A relativistic kinetic energy with a linear-plus-cubic potential in three dimensions

(a) A particle in three dimensions has H = √(p² + M²) + V with M = 1 and V = r³/2 + r/2 (ħ = c = 1). Enclose its lowest energy E₀.
(b) Enclose its lowest energy E₀ with angular momentum ℓ = 1. The rest is as in (a).
(c) Enclose its lowest energy E₀ with angular momentum ℓ = 3. The rest is as in (a).

Bounds are rounded outwards (lower ones down, upper ones up), and Kato's constant is rounded down. Gaps and percentages come from the rounded numbers as printed.

(a) As e^(−t|p|) preserves positivity, Barta's |p| ≥ (|p|φ)/φ holds for φ > 0. On the Poisson kernel b(b² + r²)^(−2), and on its integral over b, |p| acts as −∂/∂b. By Cauchy–Schwarz, √(p² + M²) ≥ k|p| + M√(1 − k²) for 0 ≤ k ≤ 1.

Kato's inequality has the constant 2/π > 5/8 here, so |p| ≥ (5/8)/r. With k = 3/5 and U = V + (3/5)((5/8)/r),
  r(U − 1) = r⁴/2 + r²/2 − r + 3/8 = (r − 1/2)²(r²/2 + r/2 + 3/8) + (1/2)(r − 3/4)² ≥ 0
so E₀ ≥ 1 + 4/5 = 9/5 = 1.8.

φ = (4/9 + r²)^(−1) gives |p| ≥ (4/3)/(4/9 + r²). With k = 4/5 and U = V + (4/5)((4/3)/(4/9 + r²)),
  (9r² + 4)(U − 8/5) = 9r⁵/2 + 13r³/2 − 72r²/5 + 2r + 16/5 = (r − 4/5)²(9r³/2 + 36r²/5 + 757r/50 + 5) + 27r²/125 + 194r/625 ≥ 0
so E₀ ≥ 8/5 + 3/5 = 11/5 = 2.2.

φ = (25/16 + r²)^(−2) gives |p| ≥ (15/4 − 4r²/5)/(25/16 + r²). With k = 4/5 and U = V + (4/5)((15/4 − 4r²/5)/(25/16 + r²)),
  (16r² + 25)(U − 91/50) = 8r⁵ + 41r³/2 − 984r²/25 + 25r/2 + 5/2 = (r − 3/4)²(8r³ + 12r² + 34r + 40/9) + 401r²/900 + r/24 ≥ 0
so E₀ ≥ 91/50 + 3/5 = 121/50 = 2.42.

Upper bound. The state ψ = e^(−a²r²/2) has ⟨H⟩ ≤ √(3a²/2 + 1) + 2/(√π·a³) + 1/(√π·a), by concavity of the root. That is least near a = 1.44, and a = 3/2 gives E₀ ≤ √70/4 + 16/(27√π) + 2/(3√π) < 2.81.

So 2.42 ≤ E₀ ≤ 2.81, a gap of 23% of the height above M + min V (1.71). Numerically (uncertified) E₀ ≈ 2.712. On the same scale the lower bounds 1.80, 2.20 and 2.42 miss it by 53%, 30% and 17%, and the upper by 5.7%.

(b) Writing ψ = rYf(r), with Y a spherical harmonic, makes f a radial function in 5 dimensions, on which |p| acts as it does there. On the Poisson kernel b(b² + r²)^(−3), and on its integral over b, |p| acts as −∂/∂b.

Kato's inequality has the constant π/2 > 25/16 here, so |p| ≥ (25/16)/r. With k = 12/13 and U = V + (12/13)((25/16)/r),
  r(U − 19/8) = r⁴/2 + r²/2 − 19r/8 + 75/52 = r(r − 1)²(r/2 + 1) + 2(r − 27/32)² + 123/6656 ≥ 0
so E₀ ≥ 19/8 + 5/13 = 287/104 > 2.75.

φ = (1 + r²)^(−2) gives |p| ≥ 4/(1 + r²). With k = 12/13 and U = V + (12/13)(4/(1 + r²)),
  (r² + 1)(U − 17/6) = r⁵/2 + r³ − 17r²/6 + r/2 + 67/78 = r(r − 1)²(r²/2 + r + 5/2) + (7/6)(r − 6/7)² + 1/546 ≥ 0
so E₀ ≥ 17/6 + 5/13 = 251/78 > 3.21.

φ = (16/9 + r²)^(−3) gives |p| ≥ (20/3 − 3r²/4)/(16/9 + r²). With k = 12/13 and U = V + (12/13)((20/3 − 3r²/4)/(16/9 + r²)),
  (9r² + 16)(U − 59/20) = 9r⁵/2 + 25r³/2 − 8523r²/260 + 8r + 532/65 = r(r − 1)²(9r²/2 + 9r + 26) + (5265/532)(r − 532/585)² + 2789r²/8645 ≥ 0
so E₀ ≥ 59/20 + 5/13 = 867/260 > 3.33.

Upper bound. The state f = e^(−a²r²/2) has ⟨H⟩ ≤ √(5a²/2 + 1) + 4/(√π·a³) + 4/(3√π·a), by concavity of the root. That is least near a = 1.56, and a = 3/2 gives E₀ ≤ √106/4 + 32/(27√π) + 8/(9√π) < 3.75.

So 3.33 ≤ E₀ ≤ 3.75, a gap of 16% of the height above M + min V (2.65). Numerically (uncertified) E₀ ≈ 3.646. On the same scale the lower bounds 2.75, 3.21 and 3.33 miss it by 34%, 16% and 12%, and the upper by 3.9%.

(c) Writing ψ = r³Yf(r), with Y a spherical harmonic, makes f a radial function in 9 dimensions, on which |p| acts as it does there. On the Poisson kernel b(b² + r²)^(−5), and on its integral over b, |p| acts as −∂/∂b.

Kato's inequality has the constant 9π/8 > 7/2 here, so |p| ≥ (7/2)/r. With k = 24/25 and U = V + (24/25)((7/2)/r),
  r(U − 106/25) = r⁴/2 + r²/2 − 106r/25 + 84/25 = (r − 6/5)²(r²/2 + 6r/5 + 521/450) + (338/225)(r − 69/65)² ≥ 0
so E₀ ≥ 106/25 + 7/25 = 113/25 = 4.52.

φ = (25/16 + r²)^(−4) gives |p| ≥ 10/(25/16 + r²). With k = 24/25 and U = V + (24/25)(10/(25/16 + r²)),
  (16r² + 25)(U − 93/20) = 8r⁵ + 41r³/2 − 372r²/5 + 25r/2 + 747/20 = (r − 7/6)²(8r³ + 56r²/3 + 319r/6 + 4387/270) + 8(r − 11/8)² + 151r/3240 + 133/1215 ≥ 0
so E₀ ≥ 93/20 + 7/25 = 493/100 = 4.93.

φ = (100/49 + r²)^(−5) gives |p| ≥ (90/7 − 7r²/10)/(100/49 + r²). With k = 24/25 and U = V + (24/25)((90/7 − 7r²/10)/(100/49 + r²)),
  (49r² + 100)(U − 118/25) = 49r⁵/2 + 149r³/2 − 33026r²/125 + 50r + 664/5 = r(r − 6/5)²(49r²/2 + 294r/5 + 9017/50) + (10492/125)(r − 5/4)² + 94r/625 + 33/20 ≥ 0
so E₀ ≥ 118/25 + 7/25 = 5.

Upper bound. The state f = e^(−a²r²/2) has ⟨H⟩ ≤ √(9a²/2 + 1) + 64/(7√π·a³) + 64/(35√π·a), by concavity of the root. That is least near a = 1.74, and a = 5/3 gives E₀ ≤ 3√6/2 + 1728/(875√π) + 192/(175√π) < 5.41.

So 5.00 ≤ E₀ ≤ 5.41, a gap of 9.5% of the height above M + min V (4.31). Numerically (uncertified) E₀ ≈ 5.306. On the same scale the lower bounds 4.52, 4.93 and 5.00 miss it by 18%, 8.7% and 7.1%, and the upper by 2.4%.